Sharing out the kinetic energy in Li₂H₈¹³⁺ as an eclipsed square dumbbell

Nucleus 1 (charge 3) is at (0,0,0.4); nucleus 2 (charge 3) is at (0,0,−0.4); nuclei 3–6 (charge 1) are at height z = 0.8, 0.7 from the z axis, at azimuths 0°, 90°, 180° and 270°; nuclei 7–10 (charge 1) are at height z = −0.8, 0.7 from the z axis, at azimuths 0°, 90°, 180° and 270°. They are held fixed. An electron in ℝ³, at distances r₁, …, r₁₀ from them, has H = −½Δ − 3/r₁ − 3/r₂ − 1/r₃ − … − 1/r₁₀ in atomic units. How well do fragments of fewer than 10 nuclei bound its ground energy E from below?

Bounds are rounded outwards (lower ones down, upper ones up). Gaps, and the percentages of them closed, come from the printed bounds.

The point group D₄h makes the sites within {1,2} and {3–10} equivalent. The distances are
site | to 1,2 | to 3–10
1 | 0.8 | 0.806 (×4), 1.39 (×4)
3 | 0.806, 1.39 | 0.990 (×2), 1.4, 1.6, 1.88 (×2), 2.13

If H is an average of Hamiltonians with charges on fewer sites, E is at least the average of their ground energies, since H's ground state is a trial state for each of these fragments. If each fragment's weight is shared among its images under D₄h, it's enough to match the total charges 6 on {1,2} and 8 on {3–10}. Single atoms do best with charge 14 each and the weights 3/7 and 4/7, which gives E ≥ −98. For more sites, a search with linear programs picks weights, and charges in steps of 1. Beyond pairs it skips some sets of sites, favouring the most spread out. Pairs are certified in spheroidal coordinates, larger fragments by Birman–Schwinger.

With nearest-neighbour pairs:
−½Δ − 6/r₁ − 8/r₃ (sites 0.806 apart) ≥ −39.51, weight 1
Its images average to H, so E ≥ −39.51.

With all pairs:
−½Δ − 7/r₁ − 7/r₇ (sites 1.39 apart) ≥ −29.58, weight 6/7
−½Δ − 7/r₃ − 7/r₉ (sites 2.13 apart) ≥ −27.80, weight 1/7
The charges add up: (6/7)(7) = 6 on {1,2}; (6/7)(7) + (1/7)(14) = 8 on {3–10}. So E ≥ −(6/7)(29.58) − (1/7)(27.80) ≥ −29.33.

With triples:
−½Δ − 4/r₁ − 5/r₂ − 5/r₃ (sites 0.8, 0.806, 1.39 apart) ≥ −22.42, weight 4/13
−½Δ − 4/r₁ − 4/r₇ − 4/r₉ (sites 1.39, 1.39, 1.4 apart) ≥ −14.39, weight 3/13
−½Δ − 5/r₁ − 5/r₇ − 5/r₉ ≥ −20.13, weight 6/13
The charges add up: (4/13)(9) + (3/13)(4) + (6/13)(5) = 6 on {1,2}; (4/13)(5) + (3/13)(8) + (6/13)(10) = 8 on {3–10}. So E ≥ −(4/13)(22.42) − (3/13)(14.39) − (6/13)(20.13) ≥ −19.51.

With quadruples:
−½Δ − 3/r₁ − 3/r₂ − 3/r₃ − 3/r₉ (sites 0.8, 0.806, 1.39, 1.39, 0.806, 2.13 apart) ≥ −15.09, weight 1/3
−½Δ − 4/r₁ − 4/r₂ − 4/r₃ − 4/r₉ ≥ −22.08, weight 1/2
−½Δ − 3/r₃ − 3/r₅ − 3/r₈ − 3/r₁₀ (sites 1.4, 1.88, 1.88, 1.88, 1.88, 1.4 apart) ≥ −10.61, weight 1/6
The charges add up: (1/3)(6) + (1/2)(8) = 6 on {1,2}; (1/3)(6) + (1/2)(8) + (1/6)(12) = 8 on {3–10}. So E ≥ −(1/3)(15.09) − (1/2)(22.08) − (1/6)(10.61) ≥ −17.84.

All 10 nuclei together, with 17 Sturmian shells each, give −16.819 ≤ E ≤ −16.793 in 2.6 s. Gaps are measured from −16.793.
fragments | site sets tried | lower | gap/(−E) | previous gap closed | added time
atoms | 2 | −98 | 484% | – | –
nearest-neighbour pairs | 2 | −39.51 | 135% | 72% | 0.2 s
all pairs | 8 | −29.33 | 75% | 45% | 0.2 s
triples | 7 | −19.51 | 16% | 78% | 10 s
quadruples | 10 | −17.84 | 6.2% | 61% | 22 s

By weight, the chosen pairs are 1.50 apart, against 1.37 over all 45 pairs. Searching again without one pair and its equivalents takes −29.33 to −30.48 for {1,7} and −29.39 for {3,9}. The pair bound lets each fragment choose its own state, with these uncertified moments:
state | ⟨−½Δ⟩ | ⟨1/r⟩ at 1,2 | ⟨1/r⟩ at 3–10
{1,7}, charges 7, 7 | 24.3 | 3.85 | 3.85
{3,9}, charges 7, 7 | 24.5 | – | 3.73
all 10 | 5.0 | 2.34 | 0.964
On average they pay 24.3 of kinetic energy for 53.6 of attraction, where the real state pays 5.0 for 21.8.

The nuclei repel by at least 77.86, so the −39.51 from nearest-neighbour pairs, unlike the atoms' bound, puts this geometry above −4.5, the energy of Li²⁺ and 9 distant bare nuclei.